Bounds from closed walks for the mass-imbalanced Hubbard model on the lonsdaleite lattice at n = 1

Spin-½ electrons move on an infinite three-dimensional lattice with sites A, B, C and D in each cell. Each cell's bonds, with the far end's cell offset in brackets, are of two types:
  α: A–B, C–D
  β: B–C, C–B(1,0,0), C–B(0,1,0), D–A(0,0,1), D–A(1,0,1), D–A(0,1,1)
Each site has four bonds.

  H = Σ_bonds [−t↑ T↑_ij − t↓ T↓_ij] + Σ_sites U d_i,

with T↑_ij = c†_i↑ c_j↑ + h.c., T↓_ij = c†_i↓ c_j↓ + h.c., n_i = n_i↑ + n_i↓ and d_i = n_i↑ n_i↓. Here t↑ = 1, t↓ = 0.4 and U = 8. There is n = 1 electron per site, with any magnetization, and e is the ground-state energy per site. What do closed walks prove about e and ⟨d⟩?

Bounds are rounded outwards (lower ones down, upper ones up). Gaps come from the printed bounds, as does the percentage after “at least”, which is rounded down.

The Langer–Mattis bound. The lattice is bipartite, with A and C on one side and B and D on the other, so averaging over particle–hole conjugation makes every ⟨n_iσ⟩ = ½. Then b_iσ = (2n_i,−σ − 1)c_iσ has {b, b†} = 1 and ⟨{c, b†}⟩ = 0, so c and b obey Pauli's principle as two orbitals would. Since d = (c†b + b†c)/4 + n_σ/2, H is quadratic in them apart from U/4 per site, and a level ε of the spin-up hopping matrix gives the block [[ε, 10/7], [10/7, 0]] for spin up and 0.4 times that for spin down, with U shared in the ratio of the hoppings. Filling the negative levels gives
  e ≥ 2 − avg √(0.49ε² + 4),
where avg is the mean over that matrix's spectrum. The Fermi sea of the mean hopping in a staggered magnetic field ±Δ has ⟨d_i⟩ = ¼ − m_i², m_i being its staggered shift of ⟨n_i↑⟩. With |U|m² ≥ 2Δm − Δ²/|U|,
  e ≤ 2 + Δ²/8 − avg √(0.49ε² + Δ²).

At wave vector k the levels solve ε⁴ − (8 + 4 cos k₁ + 4 cos k₂ + 4 cos(k₁ − k₂))ε² + 16 + 16 cos k₁ + 16 cos k₂ − 6 cos k₃ + 2 cos 2k₁ + 4 cos(k₁ + k₂) − 2 cos(k₁ + k₃) − 2 cos(k₁ − k₃) + 16 cos(k₁ − k₂) + 2 cos 2k₂ − 2 cos(k₂ + k₃) − 2 cos(k₂ − k₃) + 4 cos(2k₁ − k₂) − 2 cos(k₁ − k₂ + k₃) − 2 cos(k₁ − k₂ − k₃) + 4 cos(k₁ − 2k₂) + 2 cos(2k₁ − 2k₂) = 0. Let w count the walks of j steps to each site. Then Σw², averaged over the start, is M_2j = avg ε^2j.
  From A (and likewise B, C and D), by j:
    1: 1 on D(−1,0,−1), D(0,−1,−1), D(0,0,−1), B. Σw² = 4.
    2: 4 on A; 1 on C(−1,0,−1), A(−1,0,0), C(−1,0,0), A(−1,1,0), C(0,−1,−1), A(0,−1,0), C(0,−1,0), C(0,0,−1), C, A(0,1,0), A(1,−1,0), A(1,0,0). Σw² = 28.
    3: 7 on 4 sites; 3 on B(0,0,−1); 2 on 9 sites; 1 on 15 sites. Σw² = 256.
    4: 28 on A; 12 on 12 sites; 4 on 6 sites; 3 on A(0,0,−1), A(0,0,1); 2 on 18 sites; 1 on 18 sites. Σw² = 2716.
    5: 64 on 4 sites; 39 on B(0,0,−1); 30 on 9 sites; 19 on 6 sites; 17 on 9 sites; 6 on 9 sites; 5 on 3 sites; 4 on 6 sites; 3 on 19 sites; 2 on 12 sites; 1 on 18 sites. Σw² = 31504.
    6: 256 on A; 141 on 12 sites; 72 on 6 sites; 54 on A(0,0,−1), A(0,0,1); 42 on 18 sites; 27 on 12 sites; 24 on 6 sites; 9 on 12 sites; 6 on 18 sites; 5 on 6 sites; 3 on 36 sites; 2 on 6 sites; 1 on 18 sites. Σw² = 387136.
So M_2 = 4, M_4 = 28, M_6 = 256, M_8 = 2716, M_10 = 31504 and M_12 = 387136.

In x = ε², the square root has negative even derivatives and positive odd ones. So Gauss's quadrature overestimates its mean, and Radau's, with an extra node at x = 0, underestimates it.
  One Gauss node, at M_2: e ≥ 2 − √(0.49 × 4 + 4) ≥ −0.4414.
  One Radau node, at M_4/M_2 = 7 with weight M_2²/M_4 = 4/7, and Δ = 3.8: 2 + 1.805 − (3/7) × 3.8 − (4/7)√(0.49 × 7 + 14.44) gives e ≤ −0.2391.
More nodes are zeros of the orthogonal polynomials P_(j+1) = εP_j − a_j P_(j−1), with a_j = 4, 3, 5, 3.4, 371/85, 23635/6307. Each sum is of weight × square root, and its bound is certified from unrounded values.
  Gauss, to M_6: x² − 12x + 20 = 0 at 2.00000 and 10.00000; 0.75000 × 2.23159 + 0.25000 × 2.98329 ≈ 2.41952, so e ≥ −0.4196.
  Radau, to M_8, Δ = 3.8: 5x² − 77x + 219 = 0 at 3.76427 and 11.63573; 0.23288 × 3.80000 + 0.62581 × 4.03540 + 0.14131 × 4.48793 ≈ 4.04453, so e ≤ −0.2395.
  Gauss, to M_10: 17x³ − 336x² + 1635x − 1484 = 0 at 1.17411, 5.82348 and 12.76711; 0.51923 × 2.13900 + 0.39571 × 2.61792 + 0.08506 × 3.20248 ≈ 2.41897, so e ≥ −0.4190.
  Radau, to M_12, Δ = 3.8: 371x³ − 8723x² + 57092x − 93281 = 0 at 2.46478, 7.56767 and 13.47969; 0.15203 × 3.80000 + 0.53929 × 3.95572 + 0.25206 × 4.26007 + 0.05662 × 4.58749 ≈ 4.04453, so e ≤ −0.2395.
Walks of 16, 24 or 32 steps give −0.4190 ≤ e ≤ −0.2395, in <0.1 s. By Radau's rule the lower formula is at most −0.4189.

Anderson's bound instead spreads one cell of H − μN over equivalent terms of an operator h on the sites A000 B000 C000 D000 B010 B100, numbered from 1, and takes its lowest level over all particle numbers. Sites are named by position, so B100 is site B of cell (1,0,0). The best weights, at μ = 4, round to
  h = −0.12 T↓_12 − 0.68 T↓_34 − 0.91 T↓_23 − 1.49(T↓_35 + T↓_36)/2 − 0.12 T↑_12 − 1.88 T↑_34 − 2.13 T↑_23 − 3.87(T↑_35 + T↑_36)/2 − 0.04 d_1 + 2.65 d_2 + 26.96 d_3 + 0.65 d_4 + 1.78(d_5 + d_6)/2 + 0.02 n_1 − 1.33 n_2 − 13.48 n_3 − 0.32 n_4 − 0.89(n_5 + n_6)/2.
With 0, 1, 2, … electrons the lowest levels are about 0.00, −14.60, −16.30, −16.99, −17.36, −17.649, −17.648, −17.649, −17.35, −16.98, −16.29, −14.60, 0.00. The proved minimum gives e ≥ [−17.6489 + 4 × 4]/4 ≥ −0.4123. A separate certificate, not shown, has less rounded coefficients, and its own minimum over all particle numbers gives −0.4121.
Below, U varies, and the best bounds' gap is relative to |upper bound|. Where it is lower, the upper bound is from a state with the down spins frozen on one sublattice.
U | Langer–Mattis | cluster | upper bound | gap
2 | −0.8808 | −0.9867 | −0.7621 | 16%
4 | −0.6568 | −0.7191 | −0.4525 | 45%
8 | −0.4190 | −0.4121 | −0.2395 | 72%
16 | −0.2335 | −0.1949 | −0.1218 | 60%
32 | −0.1210 | −0.0906 | −0.0620 | 46%
The cluster is better at U = 8, 16 and 32. At large U the two formulas tend to −3.92/|U| and −1.96/|U|.

At U = 8, a Hartree–Fock state (local spins up to 0.47, hardly any net spin, densities that differ by up to 0.08 on equivalent sites) improves the upper bound to −0.2708, so at least 17% of the gap between the two 32-step bounds lies on the upper side. Thus −0.4121 ≤ e ≤ −0.2708. The lower bound comes from the separate certificate for the cluster. Since e is concave in U with slope ⟨d⟩, the chord to U = 16 gives ⟨d⟩ ≥ (−0.1949 + 0.2708)/8 ≥ 0.009, and that to U = 4 gives ⟨d⟩ ≤ (−0.2708 + 0.6568)/4 ≤ 0.097. Uncertified, the lower formula's slope is 0.040, and the best trial state has 0.030.